Quantum bond vibrations in a C₁₉H₁₃⁺ skeleton with one four-membered ring, one five-membered ring and two six-membered rings

In a Su–Schrieffer–Heeger model without Coulomb terms, 18 π electrons in all, each of spin ½, move on 19 carbon atoms, bonded along 1–2–3–4–5–6–7–8–9–10–11–12–13–8, 3–19–18–5, 6–17–16–7, 9–14–15–16. The one-electron matrix h has −t on each of the 22 bonds, and each t is the coordinate of its own untruncated oscillator, with the potential (t − 1)²/κ and the quantum ω. In units of an unstrained bond's hopping, κ = 0.5 and ω = 0.2. Enclose the ground energy E, counted from the free oscillators' zero-point energy.

Bounds are rounded outwards (lower ones down, upper ones up), and both terms of a bond's energy are rounded so as to lower it. The tables' gaps come from the printed numbers.

At t = 1, det(x + h) = x¹⁹ − 22x¹⁷ + 197x¹⁵ − 2x¹⁴ − 935x¹³ + 30x¹² + 2567x¹¹ − 166x¹⁰ − 4175x⁹ + 436x⁸ + 3946x⁷ − 582x⁶ − 2016x⁵ + 382x⁴ + 461x³ − 100x² − 23x + 2. The occupied Hückel levels are −2.556, −2.213, −1.936, −1.502, −1.294, −1.128, −0.908, −0.638, −0.474, which before rounding give −25.297. A Lewis structure that doubles 2–3, 4–5, 6–17, 7–16, 8–13, 9–10, 11–12, 14–15, 18–19, at t = 1.5, gives E ≤ −9·2.5 = −22.5.

At any geometry the electrons' energy is at least −tr|X| − μ, with X = h − μ, and tr|X| ≤ tr(A + XA⁻¹X)/2 for every matrix A > 0. That is quadratic in the t's, so H lies above a set of softened harmonic oscillators. For μ = 0 and a diagonal A, each atom adds −A/2. A bond gains −ct², with c the mean of 1/A on its two atoms, and its ground energy is −c/(1 − κc) + (ω/2)(√(1 − κc) − 1).
A = 2, as in McClelland's bound, gives E ≥ −19·1 − 22(0.6667 + 0.0134) = −33.9622. Better, take A = 1.4 on the one atom with one bond, 1.9 on the eleven atoms with two bonds and 2.3 on the seven atoms with three bonds:
one bond of type 1–2: c = 165/266, 1 − κc = 367/532, energy −0.8992 − 0.017
five bonds of type 2–2: c = 10/19, 1 − κc = 14/19, energy −0.7143 − 0.0142
eleven bonds of type 2–3: c = 210/437, 1 − κc = 332/437, energy −0.6326 − 0.0129
five bonds of type 3–3: c = 10/23, 1 − κc = 18/23, energy −0.5556 − 0.0116
So E ≥ −(1·1.4 + 11·1.9 + 7·2.3)/2 − 1·0.9162 − 5·0.7285 − 11·0.6455 − 5·0.5672 = −33.6952.

From above, relaxing the bonds to t = 1 + κp, with p the bond order, moves the levels to −3.22, −2.85, −2.48, −1.97, −1.71, −1.46, −1.23, −0.88, −0.69, at an elastic cost of 3.849. From the unrounded levels, that determinant gives E ≤ −29.118, and mixing in states with one phonon and one electron–hole pair gives E ≤ −29.232 (40 ms). The unrounded levels' HOMO–LUMO gap goes from 0.402 to 0.632. The tables give upper minus lower bound relative to the upper bound's gain over Hückel, here 3.935. The choice A = |X|, with μ at the Fermi level, makes the inequality exact at one geometry. At the relaxed one its diagonal is 1.33, 1.79, 1.96, 1.56, 1.97, 1.88, 1.79, 2.05, 2.03, 1.71, 1.75, 1.77, 1.70, 1.69, 1.73, 1.94, 1.40, 1.64, 1.65. The first two rows are worked above, and each later bound is a separate certificate with a full matrix A.
A | E ≥ | gap
a number | −33.9622 | 120%
by number of bonds | −33.6952 | 113%
|X| with every t ≈ 1.29 | no bound: the oscillators are unstable | undefined
|X| at the relaxed geometry | −29.747 | 13%
optimized (30 ms) | −29.690 | 12%

At the relaxed geometry the comparison potential touches the true one and is convex, so for classical nuclei that geometry is the global minimum (to 10⁻⁶ in energy). The optimized A leaves frequencies of 0.50 to 0.89 times ω. Against the determinant it loses 0.572, 7.0% of that in the potential's minimum and 93.0% in zero-point energy, while the phonon admixture gains 0.114. Uncertified:
bonds | Hückel p | relaxed t | mean t in the lower bound
1–2 | 0.89 | 1.46 | 1.44
2–3 | 0.43 | 1.19 | 1.20
3–4 | 0.67 | 1.36 | 1.33
3–19 | 0.49 | 1.23 | 1.23
4–5 | 0.53 | 1.25 | 1.26
5–6 | 0.58 | 1.32 | 1.29
5–18 | 0.48 | 1.22 | 1.22
6–7 | 0.41 | 1.19 | 1.18
6–17 | 0.45 | 1.21 | 1.24
7–8 | 0.54 | 1.28 | 1.28
7–16 | 0.42 | 1.21 | 1.22
8–9 | 0.50 | 1.25 | 1.25
8–13 | 0.56 | 1.27 | 1.27
9–10 | 0.59 | 1.29 | 1.29
9–14 | 0.51 | 1.25 | 1.25
10–11 | 0.69 | 1.35 | 1.35
11–12 | 0.62 | 1.30 | 1.30
12–13 | 0.70 | 1.36 | 1.35
14–15 | 0.73 | 1.38 | 1.36
15–16 | 0.56 | 1.26 | 1.27
16–17 | 0.53 | 1.28 | 1.25
18–19 | 0.77 | 1.40 | 1.39

one change | range of relaxed t | E ≥, relaxed A | E ≥, optimized A | E ≤ | gap
ω = 0.03 | as above | −29.213 | −29.211 | −29.137 | 1.9%
ω = 0.3 | as above | −30.062 | −29.949 | −29.280 | 17%
ω = 0.5 | as above | −30.690 | −30.435 | −29.363 | 26%
ω = 1 | as above | −32.262 | −31.532 | −29.525 | 47%
κ = 0.1 | 1.04 to 1.09 | −26.197 | −26.193 | −26.085 | 14%
κ = 0.2 | 1.08 to 1.18 | −27.089 | −27.077 | −26.872 | 13%
κ = 0.3 | 1.12 to 1.27 | −27.977 | −27.953 | −27.659 | 12%
κ = 1.2 | 1.36 to 2.13 | unstable | −35.725 | −34.776 | 10%
κ = 1.5 | 1.41 to 2.43 | unstable | −38.328 | −37.184 | 9.6%